Driven two-photon Jaynes–Cummings model with a Stark term: which of two sectors lies lower

A doublet (σz = ±1, σ₊ = σ₋† = |↑⟩⟨↓|) couples to an untruncated oscillator a. In units of a's quantum,
H = a†a + 0.1σz − 0.5σz a†a + 0.4(a²σ₊ + a†²σ₋) + 0.25(σ₊ + σ₋).
E₁ is the lowest energy among the states that H connects to |0,↓⟩ (no quanta), and E₂ the same for |1,↓⟩. Enclose E₂ − E₁.

Bounds are rounded outwards (lower ones down, upper ones up), and pivots are rounded down. Gaps come from the printed numbers.

First sector. a²σ₊ annihilates |0,↓⟩, and σ₊ and a†²σ₋ alternately generate |0,↓⟩, |0,↑⟩, |2,↓⟩, |2,↑⟩, |4,↓⟩, …. In this chain d(n) = ⟨n|H|n⟩ and β(n) = ⟨n−1|H|n⟩², counting sites from 0.
|2j,↓⟩: d(2j) = 2j − 0.1 + 0.5(2j) = 3j − 0.1, β(2j) = 0.16(2j)(2j−1).
|2j,↑⟩: d(2j+1) = 2j + 0.1 − 0.5(2j) = j + 0.1, β(2j+1) = 0.0625.
Thus d = −0.1, 0.1, 2.9, 1.1, 5.9, 2.1, 8.9, 3.1, … and β = 0, 0.0625, 0.32, 0.0625, 1.92, 0.0625, 4.8, 0.0625, ….

Second sector. a²σ₊ annihilates |1,↓⟩, and σ₊ and a†²σ₋ alternately generate |1,↓⟩, |1,↑⟩, |3,↓⟩, |3,↑⟩, |5,↓⟩, ….
|2j+1,↓⟩: d(2j) = (2j+1) − 0.1 + 0.5(2j+1) = 3j + 1.4, β(2j) = 0.16(2j+1)(2j).
|2j+1,↑⟩: d(2j+1) = (2j+1) + 0.1 − 0.5(2j+1) = j + 0.6, β(2j+1) = 0.0625.
Thus d = 1.4, 0.6, 4.4, 1.6, 7.4, 2.6, 10.4, 3.6, … and β = 0, 0.0625, 0.96, 0.0625, 3.2, 0.0625, 6.72, 0.0625, ….

In the first sector, ψ = (20, −16, 3, −1) has Σψ² = 666 and Σdψ² = −40 + 25.6 + 26.1 + 1.1 = 12.8, and the links subtract 2(320√0.0625 + 48√0.32 + 3√0.0625) ≥ 215.8, so ⟨H⟩ ≤ (12.8 − 215.8)/666 ≤ −0.304. For any weight q > 0, a link can lower the energy by at most qψ(n)² + (β/q)ψ(n−1)², by a completed square. So H ≥ diag R, with R(n) = d(n) − q(n) − β(n+1)/q(n+1) and q(0) = 0. In the second sector, q(2j) = 1.25(2j+1) and q(2j+1) = 0.625 give, for n ≥ 1,
R(2j) = 3j + 1.4 − 1.25(2j+1) − 0.1 = 0.5j + 0.05,
R(2j+1) = j + 0.6 − 0.625 − 0.128(2j+2) = 0.744j − 0.281.
Beyond site 3, R(n) ≥ R(4) = 1.05 ≥ x = 0.303, so there the pivots of H − x, eliminated inwards by p(n) = d(n) − x − β(n+1)/p(n+1), are at least q(n). From q(4) = 6.25, rounding down:
p(3): 1.297 − 3.2/6.25 → 0.785
p(2): 4.097 − 0.0625/0.785 → 4.017
p(1): 0.297 − 0.96/4.017 → 0.058
p(0): 1.097 − 0.0625/0.058 → 0.019
All are positive, so E₂ ≥ 0.303 > −0.304 ≥ E₁.

Conversely, for E₂, ψ = (5, −20, 5, −1) has Σψ² = 451 and Σdψ² = 35 + 240 + 110 + 1.6 = 386.6, and the links subtract 2(100√0.0625 + 100√0.96 + 5√0.0625) ≥ 248.45, so ⟨H⟩ ≤ (386.6 − 248.45)/451 ≤ 0.307. For E₁, q(2j) = 1.25(2j) and q(2j+1) = 1 give
R(2j) = 3j − 0.1 − 1.25(2j) − 0.0625 = 0.5j − 0.1625,
R(2j+1) = j + 0.1 − 1 − 0.128(2j+1) = 0.744j − 1.028.
Beyond site 3, R(n) ≥ R(5) = 0.46 ≥ x = −0.307, and from q(4) = 5:
p(3): 1.407 − 1.92/5 → 1.023
p(2): 3.207 − 0.0625/1.023 → 3.145
p(1): 0.407 − 0.32/3.145 → 0.305
p(0): 0.207 − 0.0625/0.305 → 0.002
Hence 0.607 ≤ E₂ − E₁ ≤ 0.307 + 0.307 = 0.614.

With more digits, and the two gaps' sum relative to the splitting of about 0.610:
last site kept | E₁ | E₂ | both gaps/splitting | decided | time
1 | [−0.317, −0.269] | [0.28, 0.53] | 0.49 | yes | 5 ms
2 | [−0.30568, −0.30488] | [0.3028, 0.3082] | 0.010 | yes | 5 ms
3 | [−0.30567, −0.30544] | [0.3039, 0.3057] | 0.0033 | yes | 5 ms
4 | [−0.3056106, −0.3056084] | [0.304229, 0.304260] | 5.4e-5 | yes | 6 ms
So 0.609837 ≤ E₂ − E₁ ≤ 0.609871 from the last row, against 0.7 without the coupling. The last row's upper states have ⟨a†a⟩ ≈ 0.0272 and ⟨σz⟩ ≈ −0.203, against ⟨a†a⟩ ≈ 1.12 and ⟨σz⟩ ≈ 0.800 (uncertified).

With the couplings scaled by λ:
λ | E₂ − E₁
0.25 | [0.697, 0.698]
0.5 | [0.685, 0.686]
0.75 | [0.656, 0.657]
1 | [0.609, 0.610]
1.25 | [0.548, 0.549]
1.5 | [0.471, 0.472]